CH₃ torsion in 4-methylisothiazole: the A–E splitting

The CH₃ group of 4-methylisothiazole (SMILES Cc1cnsc1) turns about its C–C bond. In cm⁻¹, on 2π-periodic functions,

H = −5.55 d²/dφ² + V, V = 29(1 − cos 3φ)/2 − 6(1 − cos 6φ)/2.

V was fitted to MP2/def2-TZVP energies along a relaxed scan, and F = 5.55 comes from the reduced moment of inertia; the rounded numbers define H.

H mixes the waves exp(imφ) only within a class of m modulo 3. Let E_A and E_E be the lowest levels for m ≡ 0 and m ≡ 1, and bound δ = E_E − E_A. All claims are about this model, not about experiment.

Bounds, including derived ones and any figure marked "at least", are rounded outwards (lower ones down, upper ones up). Widths and ratios come from the printed numbers.

With c = cos 3φ, V = 8.5 − 14.5c + 6c² ≥ 0. The positive function exp(bc) has local energy Hψ/ψ = V + 49.95(bc − b²(1 − c²)). At b = 0.19 that is 6.696805 − 5.0095c + 7.803195c², least at c = 0.321, so by Barta's inequality both levels are at least 5.89.

In plane waves the diagonal is 5.55m² + 11.5, and m is coupled to m ± 3 by −7.25 and to m ± 6 by 1.5. For E_E keep the 3 waves m = −2, 1, 4, whose diagonal entries are 33.7, 17.05, 100.3. The lowest eigenvector of this block is about (0.338, 0.938, 0.073), and gives E_E ≤ 13.8780.

Since V ≥ 0 and E_E ≤ 13.9, on the omitted waves H − E_E is at least the diagonal matrix 5.55m² − 13.9, which is 124.85 at m = −5, 258.05 at m = 7, 341.3 at m = −8 and 541.1 at m = 10, and larger beyond. Eliminating them (a Schur complement) therefore takes at most Σₘ H_am H_mb/(5.55m² − 13.9) from the block, as a matrix in a and b. The corners lose 7.25²/124.85 + 1.5²/341.3 = 0.42760 at m = −2 and 7.25²/258.05 + 1.5²/541.1 = 0.20785 at m = 4; the off-diagonal entries beside them lose −0.0871 and −0.0421, and the diagonal loses 0.0267 at m = 1. With 13.8653 subtracted from its diagonal, the lowered block has the positive pivots 19.41, 0.5142, 0.0045. So E_E ≥ 13.8653.

Keeping more waves of least |m| in each class gives:

waves | E_A | E_E | δ | width/final δ | time
1 | [8.7, 11.5] | [5, 18] | [−7, 10] | 3.9 | 3 ms
3 | [9.52913, 9.53203] | [13.8653, 13.8780] | [4.333, 4.349] | 0.0037 | 6 ms
5 | [9.52925, 9.52948] | [13.86636, 13.86700] | [4.33688, 4.33775] | 0.00020 | 20 ms
7 | [9.529260, 9.529261] | [13.866382, 13.866383] | [4.337121, 4.337123] | 4.6×10⁻⁷ | 30 ms

Barta's bound misses E_A by 3.6, or 0.83 times δ, and the Schur bound overtakes it with 1 wave. The two levels' brackets separate with 3 waves. For 4-methylisothiazole the splitting is 130.02 to 130.03 GHz, 0.781 of the free rotor's value 5.55 cm⁻¹.

Changing one thing at a time:

change | waves | E_A | δ | lower end/4.337121
CD₃ (F = 2.9) | 7 | [8.1064, 8.1065] | [1.467, 1.468] | 0.338
CT₃ (F = 2.02) | 7 | [7.1169, 7.1170] | [0.6690, 0.6692] | 0.154
cos 6φ term dropped | 5 | [12.467, 12.468] | [4.28659, 4.28666] | 0.988
coefficient 29 lowered to 25 | 7 | [8.0180, 8.0181] | [4.591, 4.592] | 1.06
coefficient 29 raised to 33 | 7 | [10.977, 10.978] | [4.078, 4.079] | 0.940

Second-order perturbation theory in the coupling 7.25 gives 5.55 − (7.25²/5.55)(1/3 + 1/15 − 2/9) = 3.866 without the term in cos 6φ, which is too low by at least 0.42.

Gaps and ratios use the printed bounds unless stated. Intermediate decimals and uncertified values are each rounded from full precision. The final splitting is the row with 7 waves.